Building the Kantorovich potential of five electrons on 10 sites of a Lieb lattice

A finite lattice model has five electrons, at most one per site. The sites are A (0,0), B (0,1), C (2,1), D (0,2), E (1,2), F (2,2), G (3,2), H (2,3), J (2,4), K (3,4):

  A
  B   C
  D E F G
      H
      J K

The Coulomb pair energy 120/r is rounded to w = 120, 85, 60, 54, 42, 40, 38, 33, 28, 27, 24 at squared distances r² = 1, 2, 4, 5, 8, 9, 10, 13, 18, 20, 25. The mean occupations are ρ = A 0.3, B 0.45, C 0.35, D 0.55, E 0.5, F 0.45, G 0.4, H 0.6, J 0.75, K 0.65. A plan is a mixture of configurations (lists of occupied sites) with these means, and V is the least mean repulsion of any plan. No quantum state with these occupations has less.

The pair energies are
    B  C   D   E   F   G   H   J   K
A 120 54  60  54  42  33  33  27  24
B     60 120  85  54  38  42  33  28
C         54  85 120  85  60  40  38
D            120  60  40  54  42  33
E                120  60  85  54  42
F                    120 120  60  54
G                         85  54  60
H                            120  85
J                                120

Given any potential u on the sites, call a configuration's repulsion minus its sum of u its net energy. If c is the lowest of the 252 net energies, averaging gives V ≥ c + Σ u_i ρ_i. Start from the Fermi–Amaldi potential, 4/5 of Σ_{j≠i} w_ij ρ_j, rounded: u = A 177, B 219, C 235, D 223, E 278, F 298, G 235, H 284, J 229, K 209. The lowest is ACDHK, with c = 495 − 177 − 235 − 223 − 284 − 209 = −633, so V ≥ −633 + 1201.65 = 568.65.

If every lowest configuration has at most k electrons in a set S, but ρ(S) > k, raising u on S by δ gains δ(ρ(S) − k), until a fuller configuration ties. Each step scans many sets for an S with a large gain. It lists the configurations that are lowest, then one that ties with them soonest and its present net energy.
1. S = BDEJK has ρ = 2.9 but gets 2 from ACDHK. BCEHK has 3 there, at 610 − 219 − 235 − 278 − 284 − 209 = −615, so δ = 18. Now u = (177, 237, 235, 241, 296, 298, 235, 284, 247, 227), c = −669, V ≥ 584.85.
2. S = CDEFGHJK has ρ = 4.25 but gets 4 from ACDHK, BCEHK, BEGHK. CDGHK has 5 there, at 594 − 235 − 241 − 235 − 284 − 227 = −628, so δ = 41. Now u = (177, 237, 276, 282, 337, 339, 276, 325, 288, 268), c = −833, V ≥ 595.1.
3. S = HJ has ρ = 1.35 but gets 1 from ACDHK, BCEHK, BEGHK, CDGHK. CDGHJ has 2 there, at 634 − 276 − 282 − 276 − 325 − 288 = −813, so δ = 20. Now u = (177, 237, 276, 282, 337, 339, 276, 345, 308, 268), c = −853, V ≥ 602.1.
4. S = EFHJ has ρ = 2.3 but gets at most 2 from ACDHK, BCEHK, BEGHK, CDGHJ, CDGHK. BEGHJ has 3 there, at 656 − 237 − 337 − 276 − 345 − 308 = −847, so δ = 6. Now u = (177, 237, 276, 282, 343, 345, 276, 351, 314, 268), c = −865, V ≥ 603.9.
5. S = DEF has ρ = 1.5 but gets 1 from BCEHK, BEGHJ, BEGHK, CDGHJ. ADFJK has 2 there, at 522 − 177 − 282 − 345 − 314 − 268 = −864, so δ = 1. Now u = (177, 237, 276, 283, 344, 346, 276, 351, 314, 268), c = −866, V ≥ 604.4.
6. S = FH has ρ = 1.05 but gets 1 from ADFJK, BCEHK, BEGHJ, BEGHK, CDEHK, CDFJK, CDGHJ. ADFHK has 2 there, at 565 − 177 − 283 − 346 − 351 − 268 = −860, so δ = 6. Now u = (177, 237, 276, 283, 344, 352, 276, 357, 314, 268), c = −872, V ≥ 604.7.

The lowest configurations can now be mixed into ρ, and such a plan attains the bound:
probability | configuration | repulsion | sum of u
0.3 | BEGHJ | 85 + 38 + 42 + 33 + 60 + 85 + 54 + 85 + 54 + 120 = 656 | 1528
0.25 | ADFJK | 60 + 42 + 27 + 24 + 60 + 42 + 33 + 60 + 54 + 120 = 522 | 1394
0.15 | CDFJK | 54 + 120 + 40 + 38 + 60 + 42 + 33 + 60 + 54 + 120 = 621 | 1493
0.1 | BCEHK | 60 + 85 + 42 + 28 + 85 + 60 + 38 + 85 + 42 + 85 = 610 | 1482
0.05 | ADFHK | 60 + 42 + 33 + 24 + 60 + 54 + 33 + 120 + 54 + 85 = 565 | 1437
0.05 | BEGHK | 85 + 38 + 42 + 28 + 60 + 85 + 42 + 85 + 60 + 85 = 610 | 1482
0.05 | CDEHK | 54 + 85 + 60 + 38 + 120 + 54 + 33 + 85 + 42 + 85 = 656 | 1528
0.05 | CDGHJ | 54 + 85 + 60 + 40 + 40 + 54 + 42 + 85 + 54 + 120 = 634 | 1506
Hence V = 0.3·656 + 0.25·522 + 0.15·621 + 0.1·610 + 0.05·565 + 0.05·610 + 0.05·656 + 0.05·634 = 604.7, which is 145.92 below the mean field, Σ_{i<j} w_ij ρ_i ρ_j ≈ 750.62. Relative to that 145.92, the gap was 25% initially, 14% after step 1, 1.8% after step 3 and 0.21% after step 5.

An error in the potential leaves the bound valid, at this price:
change | a lowest configuration | change in c | change in Σ u_i ρ_i | loss
u_J + 5 | ADFJK | −5 | 3.75 | 1.25
u_J − 5 | ADFHK | 0 | −3.75 | 3.75
u_H + 5 | ADFHK | −5 | 3 | 2
u_H − 5 | ADFJK | 0 | −3 | 3
u_E + 5 | BCEHK | −5 | 2.5 | 2.5
u_E − 5 | ADFHK | 0 | −2.5 | 2.5
u_F + 5 | ADFHK | −5 | 2.25 | 2.75
u_F − 5 | BCEHK | 0 | −2.25 | 2.25